Free energy of a spin-1 Heisenberg cluster of seven sites

Quantum spins a, b, c, d, e, f, g of size 1 have H = ΣJ S·S′ = a·b + a·c + b·d + b·f + c·d + c·f + 2 (a·g + b·c + e·g). With ħ and Boltzmann's constant 1, bound F = −T ln Z at T = 2.

Bounds are rounded outwards (lower ones down, upper ones up), and the gaps between them come from the printed numbers.

There are 3⁷ = 2187 states. With X = S(S + 1) = 2, the means mₙ of Hⁿ over them are m₁ = 0, m₂ = ΣJ²XX′/3 = (6×2² + 3×4×2²)/3 = 24 and, with three triangles, abc, bcd and bcf, m₃ = (2/3)ΣΠ(JX) − ΣJ³XX′/6 = (2/3)(3×16) − 120/6 = 12. Exact integer traces give the next ones as 4448/3, 52700/27, 3468056/27, 22384460/81.

Adding angular momenta, b·(a + d + f) ≥ −4, c·(a + d + f) ≥ −4, 2 g·(a + e) ≥ −6 and 2 b·c ≥ −4, so H ≥ −18. Parallel spins give the ceiling 12.

Z/2187 is the mean over the spectrum of φ(x) = exp(−(1/2)x), whose derivatives alternate in sign. A Gauss, Radau or Lobatto rule replaces the spectrum by a few weighted nodes with the same first K moments. It fixes none, one or both of those two ends as nodes, and the others are the roots of an orthogonal polynomial. By Hermite's remainder it overestimates Z if it has a node at −18, and otherwise underestimates it.
K = 2: Radau gives (2/29) φ(−18) + (27/29) φ(4/3) ≈ 558.8 + 0.5, so F ≥ −28.034.
   Radau gives (6/7) φ(−2) + (1/7) φ(12) ≈ 2.330 + 0.0004, so F ≤ −17.072.
K = 3: Lobatto gives (38/1375) φ(−18) + 0.8719 φ(−13/16) + (103/1025) φ(12) ≈ 223.9 + 1.3 + 0.0002, so F ≥ −26.215.
   Gauss, from the roots of 2x² − x − 48, gives 0.52548 φ((1 − √385)/4) + 0.4745 φ((1 + √385)/4) ≈ 5.388 + 0.036, so F ≤ −18.762.
K = 4: Radau, from the roots of 927x² − 2490x − 19546, gives 0.008298 φ(−18) + 0.6194 φ(−3.441) + 0.3723 φ(6.127) ≈ 67.239 + 3.461 + 0.017, so F ≥ −23.898.
   Radau, from the roots of 171x² + 590x − 2753, gives 0.35249 φ(−6.0927) + 0.6008 φ(2.642) + 0.04667 φ(12) ≈ 7.416 + 0.160 + 0.0001, so F ≤ −19.430.
K = 5: Lobatto, from the roots of 378279x² + 573158x − 6684833, gives 0.003294 φ(−18) + 0.4402 φ(−5.029) + 0.5191 φ(3.514) + 0.03743 φ(12) ≈ 26.69 + 5.44 + 0.09 + 9×10⁻⁵, so F ≥ −22.326.
   Gauss, from the roots of x³ − 1.0243x² − 61.266x + 12.582, gives 0.21412 φ(−7.4389) + 0.6081 φ(0.2048) + 0.1778 φ(8.258) ≈ 8.831 + 0.549 + 0.003, so F ≤ −19.858.
K = 6: Radau, from the roots of x³ − 3.4545x² − 54.738x + 63.825, gives 0.0012002 φ(−18) + 0.28501 φ(−6.4918) + 0.57424 φ(1.113) + 0.13955 φ(8.833) ≈ 9.725 + 7.320 + 0.329 + 0.002, so F ≥ −21.091.
   Radau, from the roots of x³ + 4.252x² − 43.06x − 72.36, gives 0.13895 φ(−8.365) + 0.53639 φ(−1.532) + 0.30086 φ(5.646) + 0.023804 φ(12) ≈ 9.11 + 1.15 + 0.02 + 6×10⁻⁵, so F ≤ −20.040.

Twenty traces took 3 s. Gaps are relative to −T ln 2187 − F, which is 4.79 at the last row's midpoint, and some odd K are skipped.
K | F ≥ | F ≤ | gap
6 | −21.091 | −20.040 | 22%
7 | −20.500 | −20.123 | 7.9%
8 | −20.270 | −20.154 | 2.4%
9 | −20.195 | −20.164 | 0.65%
10 | −20.1754 | −20.1678 | 0.16%
12 | −20.16927 | −20.16888 | 0.0081%
14 | −20.168966 | −20.168950 | 0.00033%
15 | −20.1689549 | −20.1689521 | 5.8×10⁻⁵%
For the lower bound at K = 6, the bond-by-bond floor −24 gives −22.785, and the floor −11.80 from a certified diagonalization gives −20.337.

The susceptibility has χT = tr M²e^(−H/T)/Z, with M = ΣSᶻ. The same rules bound that trace, on the spectrum weighted by M², and it is divided by the opposite bound on Z. The mean of M² over all states is ΣX/3 = 14/3, that of M²H is (2/9)ΣJXX′ = 32/3, and higher powers of H give 3736/27, 7208/9, 279688/27, 6606104/81. With K = 12:
T | F ≥ | F ≤ | χT ≥ | χT ≤
8 | −62.974 | −62.973 | 3.539 | 3.540
4 | −33.513 | −33.512 | 2.783 | 2.784
2 | −20.170 | −20.168 | 1.999 | 2.001
1 | −14.98 | −14.82 | 1.32 | 2.00
1/2 | −15.67 | −12.77 | 0.003 | no useful bound